Closed-form bounds for a C₂₀H₁₂ hydrocarbon with one square and four hexagons in the Hubbard model

The molecule is C₂₀H₁₂, with the SMILES C1=Cc2cc3c(ccc4ccc5ccccc5c43)cc21. Its 20 carbons, numbered in that order, have one π orbital each, and the 24 bonds are 1–2–…–18, 19–20, 1–20, 3–20, 5–18, 6–19, 9–18 and 12–17. The Hamiltonian is H = −t Σ hᵢⱼ + U Σ nᵢ↑nᵢ↓, where hᵢⱼ = Σσ (c†ᵢσ cⱼσ + h.c.) hops along a bond. Here t = 1 and U = 12, so energies are in units of t.

We bracket E₀, the lowest energy of this finite lattice model with 20 π electrons, from the bond graph and its spectrum. Working figures are rounded, while bounds come from interval arithmetic.

Bounds are rounded outwards (lower ones down, upper ones up), and working figures to the nearest. Gaps and percentages come from the printed bounds, and a percentage after “at least” is rounded down.

The graph is bipartite, with the 10 atoms 1, 3, 5, 7, 9, 11, 13, 15, 17 and 19 on one sublattice and 10 on the other, so by Lieb's theorem the ground state has spin 0. Its adjacency matrix A has no zero eigenvalues, and the eigenvalues are ±x, where y = x² solves y¹⁰ − 24y⁹ + 238y⁸ − … + 25 = 0. So x = 2.5458, 2.3046, 1.9616, 1.6020, 1.4280, 1.2525, 1.0651, 0.7546, 0.6244 and 0.3021. Dropping the repulsion gives E₀ ≥ −2Σx ≥ −27.682.

Langer and Mattis's bound splits H − 60 by spin, into two copies of Tσ + 3Σsᵢ(nᵢσ − ½), where Tσ is one spin's hopping and sᵢ = 2nᵢ,−σ − 1 = ±1 is conserved. With s the diagonal matrix of those signs, each is at least −½tr√(A² + 9 − 3(As + sA)). Changing sign on one sublattice reverses only the last term, so by concavity it can be dropped:
E₀ ≥ 60 − tr√(A² + 9) ≈ 60 − 2(3.9346 + 3.7830 + 3.5844 + 3.4009 + 3.3225 + 3.2510 + 3.1835 + 3.0934 + 3.0643 + 3.0152) = −7.2656, and the certified bound is E₀ ≥ −7.266.

Counting closed walks avoids the eigenvalues. From tr A² = 48, Jensen's inequality gives E₀ ≥ 60 − 20√(12/5 + 9) ≥ −7.528. The graph has 24 bonds, 36 two-bond paths, 54 three-bond paths, eight three-armed stars, one 4-cycle, two tailed 4-cycles and four 6-cycles, so tr A⁴ = 2×24 + 4×36 + 8×1 = 200 and tr A⁶ = 2×24 + 12×36 + 6×54 + 12×8 + 48×1 + 12×2 + 12×4 = 1020. The Gauss rule with these moments of y = x² has nodes at the roots of 106y² − 675y + 560, 0.9806 and 5.3873, with weights 13.5581 and 6.4419. It can only overestimate √(y + 9), whose fourth derivative is negative, so E₀ ≥ −7.268, which recovers 99% of the 0.262 that Jensen lost.

For upper bounds, let the two spins fill the negative levels of −A with opposite staggered potentials ±Δ. At Δ = 5.8, with ω = √(x² + Δ²), each eigenvalue ±x contributes −x²/ω to the hopping energy and Δ/ω to the total staggered moment.

x | eigenvalues | ω | x²/ω | Δ/ω
2.5458 | 2 | 6.334 | 1.023 | 0.916
2.3046 | 2 | 6.241 | 0.851 | 0.929
1.9616 | 2 | 6.123 | 0.628 | 0.947
1.6020 | 2 | 6.017 | 0.427 | 0.964
1.4280 | 2 | 5.973 | 0.341 | 0.971
1.2525 | 2 | 5.934 | 0.264 | 0.977
1.0651 | 2 | 5.897 | 0.192 | 0.984
0.7546 | 2 | 5.849 | 0.097 | 0.992
0.6244 | 2 | 5.834 | 0.067 | 0.994
0.3021 | 2 | 5.808 | 0.016 | 0.999

The hopping energy is −7.812, and the moment per atom is m = 0.9673. Each atom's double occupancy is (1 − mᵢ²)/4, and uneven moments only lower the total, so this spin-density wave's repulsion is at most 60(1 − m²) ≈ 3.860, and E₀ ≤ −3.951.

A product of singlets puts the six-electron ground state on the hexagons {3, 4, 5, 6, 19, 20} and {9, 10, 11, 12, 17, 18} (at most −1.3998 each) and the two-electron one on 1–2, 7–8, 13–14 and 15–16 (6 − √40 = −0.3246 each). The other eight bonds average to zero, so E₀ ≤ −4.097.

With the product of singlets, −7.266 ≤ E₀ ≤ −4.097, a gap of 77% of that state's binding energy from separate atoms. A matrix-product state of bond dimension 200 reaches −5.140, so at least 32% of that gap is on the upper side. Redoing the closed-form constructions at other U, with Δ retuned (to 0, the free determinant, for U ≤ 1), gives:

U | E₀ ≥ | ≤ spin-density wave | ≤ product of singlets | gap to the best of these
0.5 | −25.346 | −25.181 | −21.612 | 0.66%
1 | −23.312 | −22.681 | −19.448 | 2.8%
2 | −19.966 | −17.691 | −15.763 | 13%
4 | −15.243 | −10.885 | −10.651 | 40%
8 | −9.984 | −5.842 | −5.984 | 67%
16 | −5.661 | −2.979 | −3.105 | 82%